Weighted cluster bounds for the Hubbard model on the stacked honeycomb lattice at n = 1

Spin-½ electrons move on an infinite three-dimensional lattice with sites A and B in each cell. Each cell's bonds, with the far end's cell offset in brackets, are of two types:
  α: A–B, B–A(1,0,0), B–A(0,1,0), with t = 1
  β (between layers): A–A(0,0,1), B–B(0,0,1), with t = 0.5
Each site has five bonds.

  H = −Σ_bonds t T_ij + Σ_sites (U/2) q_i²,

with T_ij = Σ_σ (c†_iσ c_jσ + h.c.) and q_i = n_i − 1. Here U = 12. There is n = 1 electron per site, and e is the ground-state energy per site. How well do clusters of 2 to 8 sites, and stars, bound e from below?

Bounds are rounded outwards (lower ones down, upper ones up), and levels are rounded down unless marked “about”. Unless stated otherwise, gaps and percentages come from the printed numbers.

Single bonds. Sharing each site's terms equally among its bonds writes H as a sum of two-site operators h.
  α, 3 per cell: h = −T_12 + 1.2(q_1² + q_2²). Its covalent and even ionic singlets form [[0, −2], [−2, 2.4]]. With N = 0 to 4 electrons the lowest levels are 2.4, 0.2, 1.2 − 0.4√34 ≥ −1.1324, 0.2 and 2.4.
  β, 2 per cell: h = −0.5 T_12 + 1.2(q_1² + q_2²). Its covalent and even ionic singlets form [[0, −1], [−1, 2.4]]. The levels are 2.4, 0.7, 1.2 − 0.2√61 ≥ −0.3621, 0.7 and 2.4.
The minima add, so e ≥ [3 × (−1.1324) + 2 × (−0.3621)]/2 = −2.0607.

Stars. Give each site its own terms and half of each of its bonds. Its neighbours then enter through a single orbital 2, with hopping ½√(Σt²).
  Σt² = 3 × 1² + 2 × 0.5², so h = −√0.875 T_12 + 6 q_1², with lowest levels 6, 3 − 0.25√158 ≥ −0.1425, 3 − 2.5√2 ≥ −0.5356, 3 − 0.25√158 ≥ −0.1425 and 6 for N = 0 to 4.
So e ≥ 2 × (−0.5356)/2 = −0.5356.

Upper bounds come from trial states. Uncorrelated sites, filled at random so as to minimize just the on-site terms, have energy 0. A Hartree–Fock state in a doubled cell (local spins up to 0.48, hardly any net spin) gives e ≤ −0.2841. Separate rods holding 7/10 of the bonds, in matrix-product states of bond dimension 120, give e ≤ −0.2688. A gap is the distance from a lower bound to −0.2841, relative to the energy 0.2841 gained over the uncorrelated sites.

Anderson's clusters. Averaging a ground state over the lattice's symmetries keeps its energy and gives equivalent terms equal means. All sites are equivalent. So if a cluster operator h has the same total coefficient, for each type of term, as one cell of H, then 2e = ⟨h⟩, which is at least the lowest level λ of h over all sectors of particle number and Sᶻ. Particle–hole symmetry makes a chemical potential unnecessary. A cluster's means refer to the lowest state of h, or to a mixture if there are several. The table gives the lower bound on e when each total is shared equally, and when the shares are optimized. Sites are named by position, so B100 is site B of cell (1,0,0).
row | sites | shape | bonds | largest sector | equal weights | optimized | gap | seconds
(a) | A000 B000 A001 | path | 1α 1β | 9 | −1.6680 | −1.3258 | 367% | <0.1
(b) | A000 B000 A001 B001 | 4-ring | 2α 2β | 36 | −1.2588 | −1.2588 | 343% | <0.1
(c) | A000 B000 B001 A010 | star | 2α 1β | 36 | −1.0436 | −0.7541 | 165% | <0.1
(d) | A000 B000 A001 B001 A010 | 4-ring, one dangling site | 3α 2β | 100 | −0.9440 | −0.7273 | 156% | 0.1
(e) | A000 B000 B001 A010 A100 | star | 3α 1β | 100 | −0.8842 | −0.5662 | 99% | <0.1
(f) | A000 B000 A001 B001 A010 A011 | two 4-rings | 4α 3β | 400 | −0.8229 | −0.6898 | 143% | 0.2
(g) | B000 A001 B001 B002 A011 A101 | star | 3α 2β | 400 | −0.8985 | −0.4906 | 73% | 0.2
(h) | A000 B000 A001 B001 A010 A011 A100 | two 4-rings, one dangling site | 5α 3β | 1225 | −0.7431 | −0.5229 | 84% | 1
(i) | A000 B000 A001 B001 B002 A011 A101 | 4-ring, three dangling sites | 4α 3β | 1225 | −0.8863 | −0.4871 | 71% | 2
(j) | A000 B000 A001 B001 A010 A011 A100 A101 | three 4-rings | 6α 4β | 4900 | −0.6900 | −0.4902 | 73% | 3
(k) | A000 B000 A001 B001 A002 B002 A011 A101 | two 4-rings, two dangling sites | 5α 4β | 4900 | −0.8716 | −0.4832 | 70% | 7
With equal weights (g), (i) and (k) each lose to some smaller cluster. Optimized, (e) with 5 sites beats every equal-weight row. At equal size, optimized (c) beats (b), (e) beats (d), (g) beats (f), (i) beats (h) and (k) beats (j) despite having fewer bonds.

Number the sites as listed, from 1. Row (a) has bonds α 12, β 13. Its optimized weights round to
  h = −3 T_12 − T_13 + 8.6 q_1² + 3.42 q_2² − 0.02 q_3².
With 0, 1, 2, … electrons the lowest levels are about 12.00, 1.94, −2.656, −2.651, −2.656, 1.94, 12.00. The proved minimum gives e ≥ −2.6564/2 = −1.3282. A separate certificate, not shown, has less rounded coefficients, and its own minimum over all particle numbers gives −1.3258.

Row (e) has bonds α 12 24 25, β 23. Its optimized weights round to
  h = −3(T_12 + T_24 + T_25)/3 − T_23 + 1.3(q_1² + q_4² + q_5²)/3 + 10.27 q_2² + 0.43 q_3².
The levels are about 12.00, 1.34, −0.07, −0.43, −0.81, −1.132, −0.81, −0.43, −0.07, 1.34, 12.00. The proved minimum gives e ≥ −1.1324/2 = −0.5662.

Row (g) has bonds α 23 35 36, β 13 34. Its optimized weights round to
  h = −3(T_23 + T_35 + T_36)/3 − (T_13 + T_34)/2 + 1.77(q_2² + q_5² + q_6²)/3 + 10.23 q_3².
The levels are about 12.00, 1.42, 0.02, −0.47, −0.946, −0.981, −0.981, −0.981, −0.946, −0.47, 0.02, 1.42, 12.00. The proved minimum gives e ≥ −0.9812/2 = −0.4906.

Row (k) has bonds α 12 34 47 48 56, β 13 24 35 46. In its certificate, h is the sum over rows of the coefficient times the average of the operators.
operators | equal share | mean at equal shares (uncertified) | optimized coefficient, rounded
T_ij on α bonds, total −3:
  T_12, T_56 | 2/5 | 1.23 | −0.02
  T_34 | 1/5 | 0.73 | −1.04
  T_47, T_48 | 2/5 | 0.83 | −1.94
T_ij on β bonds, total −1:
  T_13, T_35 | 1/2 | 0.17 | −0.1
  T_24, T_46 | 1/2 | 0.14 | −0.9
q_i², total 12:
  q_1², q_5² | 1/4 | 0.11 | −0.01
  q_2², q_6² | 1/4 | 0.11 | 0.11
  q_3² | 1/8 | 0.08 | 0.91
  q_4² | 1/8 | 0.19 | 9.94
  q_7², q_8² | 1/4 | 0.08 | 1.05
The levels are about 12.00, 1.71, 0.21, −0.40, −0.83, −0.91, −0.964, −0.968, −0.967, −0.968, −0.964, −0.91, −0.83, −0.40, 0.21, 1.71, 12.00. The proved minimum gives e ≥ −0.9678/2 = −0.4839. A separate certificate with less rounded coefficients gives −0.4832. Equal weights let ⟨T_12⟩ exceed ⟨T_34⟩ by 0.50, and the optimum brings both to about 0.57.

Reweighting (k) gains 0.3884, or 66% of its gap at equal weights. By the unrounded bounds of separate runs, reweighting only q_i² gives 30% of that gain and only T_ij gives 12%.

The gap 0.1991 of (k) splits among the terms of H by the difference of their uncertified means:
term | coefficient per site | mean in the bound | in the best trial state | part of the gap
T_ij on α bonds | −1.5 | 0.5699 | 0.3200 | 0.375
T_ij on β bonds | −0.5 | 0.2774 | 0.1533 | 0.062
q_i² | 6 | 0.0851 | 0.0454 | −0.238

Result: −0.4832 ≤ e ≤ −0.2841, a gap of 70%. The lower bound comes from the separate certificate for row (k).